Exact dimer ground states of a spin-(½, ½, 3/2, 3/2) chain with two dimers per cell

Each cell n ∈ ℤ has spins aₙ, bₙ, cₙ and dₙ of lengths ½, ½, 3/2 and 3/2 (ħ = 1), in that order. With Tₙ = aₙ + bₙ and Uₙ = cₙ + dₙ,

H = D + λV, D = Σₙ [0.5 Tₙ² + 0.5 Uₙ²], V = Σₙ [cₙ·Tₙ + dₙ·Uₙ₊₁ + aₙ₊₁·Uₙ].

Singlets on these dimers have energy 0. Bracket the range −λ₋ ≤ λ ≤ λ₊ in which no state is lower.

Bounds are rounded outwards (lower ones down, upper ones up), but values after ≈ are rounded to the nearest. Percentages come from the printed bounds.

If C is a spin, or a sum of spins, outside a dimer of total spin T, and has length at most ℓ, then −r T²/2 ≤ C·T ≤ ℓ T²/2, with r = 1 for ℓ = ½ and ℓ + 1 otherwise, the triplet being the worst case. H ≥ 0 as long as each dimer's term in D pays for its terms in λV.

For λ > 0, the terms of V, grouped by dimer, obey cₙ·Tₙ ≥ −(5/2) Tₙ²/2 and (dₙ₋₁ + aₙ₊₁)·Uₙ ≥ −3 Uₙ²/2, so λ₊ ≥ 1/3.

Any state with ⟨λV⟩ < 0 wins once |λ| > ⟨D⟩/|⟨V⟩|. Trial states that gained little or nothing are left out. As a product state that repeats every two cells, couple b₁ + d₁ (spin 2) with c₁ to total spin ½, pointing up, so that ⟨b₁·c₁⟩ = −9/8, ⟨c₁·d₁⟩ = −27/8, ⟨bᶻ₁⟩ = 1/4, ⟨dᶻ₁⟩ = 3/4 and ⟨cᶻ₁⟩ = −1/2; likewise b₂ + d₂ with c₂, pointing down; point a₁ up and a₂ down. Per cell this has ⟨D⟩ = 5/4 and ⟨V⟩ = −27/16, so λ₊ ≤ 20/27 ≈ 0.7407. The best state of a finite run, with singlets elsewhere, gives λ₊ ≤ 0.6119 on c₁…d₂ (total spin 1) and 0.5855 on c₁…b₃ (1). Matrix-product states of bond dimension χ give λ₊ ≤ 2.5001/4.3474 ≤ 0.5751 (χ = 4), 1.7400/3.3316 ≤ 0.5223 (χ = 8), 0.8964/1.9215 ≤ 0.4666 (χ = 16) and 0.8784/1.8957 ≤ 0.4634 (χ = 32). Sharing each term among its copies in a cluster, equally or optimally, gives these lower bounds on λ₊:

best cluster tried of each length | equal shares | optimized | short of 0.4634 by | time
c₁…d₂ | 0.364 | 0.389 | 16% | 0.06 s
b₁…d₂ | 0.364 | 0.389 | 16% | 0.1 s
c₁…b₃ | 0.306 | 0.393 | 15% | 0.6 s
b₁…b₃ | 0.306 | 0.393 | 15% | 3 s

So 0.393 ≤ λ₊ ≤ 0.4634. The lower bound comes from the row c₁…b₃, and the upper from the state with χ = 32, by separate certificates that are not printed.

For λ < 0, the terms of −V, grouped by dimer, obey −cₙ·Tₙ ≥ −(3/2) Tₙ²/2 and −(dₙ₋₁ + aₙ₊₁)·Uₙ ≥ −2 Uₙ²/2, so λ₋ ≥ 1/2.

As a product state that repeats every cell, point a₁, b₁, c₁, d₁ up. Per cell this has ⟨D⟩ = 7 and ⟨V⟩ = 15/2, so λ₋ ≤ 14/15 ≈ 0.9333. Finite runs give λ₋ ≤ 0.8224 on c₁…d₂ (total spin 1) and 0.7834 on c₁…b₃ (1). Matrix-product states give λ₋ ≤ 3.3591/4.4273 ≤ 0.7588 (χ = 4), 2.1764/3.1275 ≤ 0.6959 (χ = 8), 0.9148/1.3942 ≤ 0.6562 (χ = 16) and 0.9467/1.4510 ≤ 0.6525 (χ = 32). Clusters give these lower bounds on λ₋:

best cluster tried of each length | equal shares | optimized | short of 0.6525 by | time
c₁…d₂ | 0.468 | 0.576 | 12% | 0.07 s
b₁…d₂ | 0.468 | 0.576 | 12% | 0.2 s
c₁…b₃ | 0.405 | 0.577 | 12% | 0.6 s
b₁…b₃ | 0.405 | 0.577 | 12% | 3 s

So 0.577 ≤ λ₋ ≤ 0.6525. The lower bound comes from the row c₁…b₃, and the upper from the state with χ = 32, by separate certificates that are not printed.